Density-matrix bounds for the chlorite ion (ClO₂⁻) as its Cl–O bonds stretch, (4e, 4o)

The model geometry is C2v, with these bond lengths in Å: each Cl–O 1.60. Angle: O1–Cl–O2 118°. From there Cl–O1 and Cl–O2 are set to r = 1.4, 1.6, 1.9, 2.3, 2.7, 3.2 and 4 Å, the pieces moving rigidly. At each point H is the Coulomb Hamiltonian of 4 electrons in the 4 natural orbitals of a ¹A₁ CASSCF/cc-pVDZ solution, with 15 inner orbitals (7 a₁, 1 a₂, 3 b₁, 4 b₂) kept full. This finite model is defined by its integrals in double precision, and its lower bounds say nothing about the continuum.

Orbitals at 1.6 Å (C2v labels; main atomic weights):
1 (a₁): in-plane π*(Cl–O); O 2p 79%, Cl 3p 16%
2 (b₂): σ(Cl–O); O 2p 88%, Cl 3p 9%
3 (a₁): σ*(Cl–O); O 2p 51%, Cl 3p 26%, non-valence 10%
4 (b₂): σ*(Cl–O); Cl 3p 46%, O 2p 37%, non-valence 11%

E(r) is H's lowest singlet eigenvalue, in millihartree (mEh) from −609.002 hartree. The correlation energy will mean its depth below the restricted Hartree–Fock solution of H that is reached from Φ, the closed-shell determinant of these orbitals with most weight in that state. How do the lower bounds hold up along this path, and do MP2 or coupled cluster fall below them?

Energy bounds are rounded outwards (lower ones down, upper ones up), and MP2, CCSD and CCSD(T) energies towards E. The bounds' gaps, and the percentages that follow, come from the printed numbers, and are rounded up where marked ≤.

⟨H⟩ is linear in the one- and two-electron density matrices (the moments), so its minimum under conditions that every state obeys is a lower bound, here certified in interval arithmetic. The minimizing moments are called the optimum. With annihilators a, occupations n = a†a and their total N, ⟨B†B⟩ ≥ 0 for any linear combination B of monomials aa (D), a†a† (Q) or a†a (G). For aaa (T1) or a†aa (T2), the three-electron terms cancel in ⟨B†B + BB†⟩ ≥ 0. The moments are spin-invariant, and obey the sum rules ⟨X(N − 4)⟩ = ⟨XS_z⟩ = 0 for X = 1 or a†a.

Full CI gives the trial state Ψ (¹A₁), which is numerically exact, so the gaps below are the lower bounds' own slack.
r | natural occupations | weight of Φ | correlation energy | E ≤
1.4 Å | 1.98 1.98 0.02 0.02 | 0.98 | 39.5 | 19.533
1.6 Å | 1.97 1.95 0.05 0.03 | 0.96 | 53.7 | −56.778
1.9 Å | 1.90 1.82 0.18 0.09 | 0.87 | 50.3 | −28.641
2.3 Å | 1.16 1.05 0.95 0.84 | 0.25 | 153 | −87.748
2.7 Å | 1.05 1.01 0.99 0.95 | 0.20 | 206 | −114.665
3.2 Å | 1.01 1.00 1.00 0.99 | 0.19 | 232 | −120.300
4 Å | 1.00 1.00 1.00 1.00 | 0.19 | 243 | −118.236

Lower bounds, with each gap as a share of the correlation energy:
r | DQ | DQG | DQG+T1 | DQG+T1+T2
1.4 Å | −81.1 (255%) | 18.889 (1.6%) | 19.113 (1.1%) | 19.467 (0.17%)
1.6 Å | −221.1 (306%) | −58.655 (3.5%) | −57.756 (1.8%) | −56.954 (0.33%)
1.9 Å | −529 (995%) | −35.15 (13%) | −31.19 (5.1%) | −29.097 (0.91%)
2.3 Å | −1116 (672%) | −88.759 (0.66%) | −87.773 (0.016%) | −87.764 (0.010%)
2.7 Å | −1258 (555%) | −114.751 (0.042%) | −114.666 (≤ 0.00049%) | −114.666 (≤ 0.00049%)
3.2 Å | −1325 (519%) | −120.304 (0.0017%) | −120.301 (≤ 0.00044%) | −120.301 (≤ 0.00044%)
4 Å | −1369 (515%) | −118.237 (≤ 0.00042%) | −118.237 (≤ 0.00042%) | −118.237 (≤ 0.00042%)
mean seconds | 0.01 | 0.03 | 0.04 | 0.07

Next is the DQG optimum, uncertified. An eigenvalue is the least value of a condition's mean square over B with coefficients of norm 1 (– if above −10⁻⁵). Points where its gap is at most 0.002 mEh are left out.
r | DQG gap | largest difference from Ψ's occupations | T1 eigenvalue | T2 eigenvalue | gap closed by T1
1.4 Å | 0.644 | 0.0010 | −0.0012 | −0.0020 | 35%
1.6 Å | 1.877 | 0.0036 | −0.0037 | −0.0055 | 48%
1.9 Å | 6.509 | 0.026 | −0.019 | −0.028 | 61%
2.3 Å | 1.011 | 0.036 | −0.072 | −0.12 | 98%
2.7 Å | 0.086 | 0.012 | −0.069 | −0.12 | 99%
3.2 Å | 0.004 | 0.0025 | −0.055 | −0.093 | 75%

At 1.6 Å, Ψ has the leading weights |2200⟩ 0.960, |1111⟩ 0.017, |2020⟩ 0.015 (digits are occupations of that point's natural orbitals, in order). The DQG optimum violates T1, for example on orbitals 1 [in-plane π*(Cl–O)], 2 [σ(Cl–O)] and 3, 4 [σ*(Cl–O)]. Take B₁ = a₄↑a₃↑a₁↓ and B₂ = a₃↓a₃↑a₂↑ (braces are anticommutators).
rounded mean of | Ψ | DQG
{B₁†, B₁} = n₁↓n₃↑n₄↑ + (1−n₁↓)(1−n₃↑)(1−n₄↑) = 1 − n₁↓ − n₃↑ − n₄↑ + n₁↓n₃↑ + n₁↓n₄↑ + n₃↑n₄↑ | 0.0069 | 0.0071
{B₂†, B₂} = n₂↑n₃↑n₃↓ + (1−n₂↑)(1−n₃↑)(1−n₃↓) | 0.0006 | 0.0000
{B₁†, B₂} = [n₃↑ + (1−n₃↑)]a†₁↓a†₄↑a₃↓a₂↑ = a†₁↓a†₄↑a₃↓a₂↑ | 0.0018 | 0.0042
In the last column B₂ has a mean square of about zero, which by Cauchy–Schwarz leaves no room for such a cross term. For B = B₁ − 2B₂, ⟨B†B + BB†⟩ = 0.0071 + 4×0.0000 − 4×0.0042 = −0.0097, against 0.0021 in Ψ. Alone, this 2×2 block gives E ≥ −58.495, closing 8.5% of the gap.

At 1.9 Å, where the DQG gap is largest in mEh, Ψ has the leading weights |2200⟩ 0.873, |2020⟩ 0.060, |1111⟩ 0.032. The DQG optimum violates T1, for example on orbitals 2 [nonbonding] and 3, 4 [σ*(Cl–O)]. Take B₁ = a₄↑a₃↓a₂↑ and B₂ = a₃↑a₂↓a₂↑.
rounded mean of | Ψ | DQG
{B₁†, B₁} = n₂↑n₃↓n₄↑ + (1−n₂↑)(1−n₃↓)(1−n₄↑) = 1 − n₂↑ − n₃↓ − n₄↑ + n₂↑n₃↓ + n₂↑n₄↑ + n₃↓n₄↑ | 0.012 | 0.016
{B₂†, B₂} = n₂↑n₂↓n₃↑ + (1−n₂↑)(1−n₂↓)(1−n₃↑) | 0.003 | 0.000
{B₁†, B₂} = [n₂↑ + (1−n₂↑)]a†₃↓a†₄↑a₃↑a₂↓ = a†₃↓a†₄↑a₃↑a₂↓ | −0.005 | −0.011
In the last column B₂ has a mean square of about zero, which by Cauchy–Schwarz leaves no room for such a cross term. For B = B₁ + 2B₂, ⟨B†B + BB†⟩ = 0.016 + 4×0.000 − 4×0.011 = −0.028, against 0.004 in Ψ. Alone, this 2×2 block gives E ≥ −34.53, closing 9.5% of the gap.

MP2, CCSD (iterated from the CISD amplitudes) and CCSD(T) are floating-point values for the same H, on the restricted Hartree–Fock solution that Φ relaxes to. A – means that the method was not run, the reference being too poor, or did not converge.
r | HOMO–LUMO gap (hartree) | MP2 | CCSD | CCSD(T)
1.4 Å | 1.06 | 25.3 | 19.689 | 19.637
1.6 Å | 0.78 | −46.8 | −55.94 | −56.37
1.9 Å | 0.59 | 8.3 | −25.4 | −26.74
2.3 Å | 0.60 | 63.0 | – | –
2.7 Å | 0.62 | 88.7 | – | –
3.2 Å | 0.62 | 108.6 | – | –
4 Å | 0.62 | 122.0 | – | –
All the values shown lie above the upper bounds, and so above E.

One point's lower bound and another's upper bound enclose E(4 Å) − E(3.2 Å), which the trial energies put at 2.064.
conditions | at least | at most | width over that
DQG | −118.237 − (−120.300) = 2.063 | −118.236 − (−120.304) = 2.068 | 0.24%
DQG+T1 | −118.237 − (−120.300) = 2.063 | −118.236 − (−120.301) = 2.065 | 0.097%
DQG+T1+T2 | −118.237 − (−120.300) = 2.063 | −118.236 − (−120.301) = 2.065 | 0.097%
DQG proves that 3.2 Å is the lowest of these points in this orbital space, whereas DQ cannot rule out 1.6 Å, 1.9 Å, 2.3 Å, 2.7 Å or 4 Å. That order need not hold for the real molecule.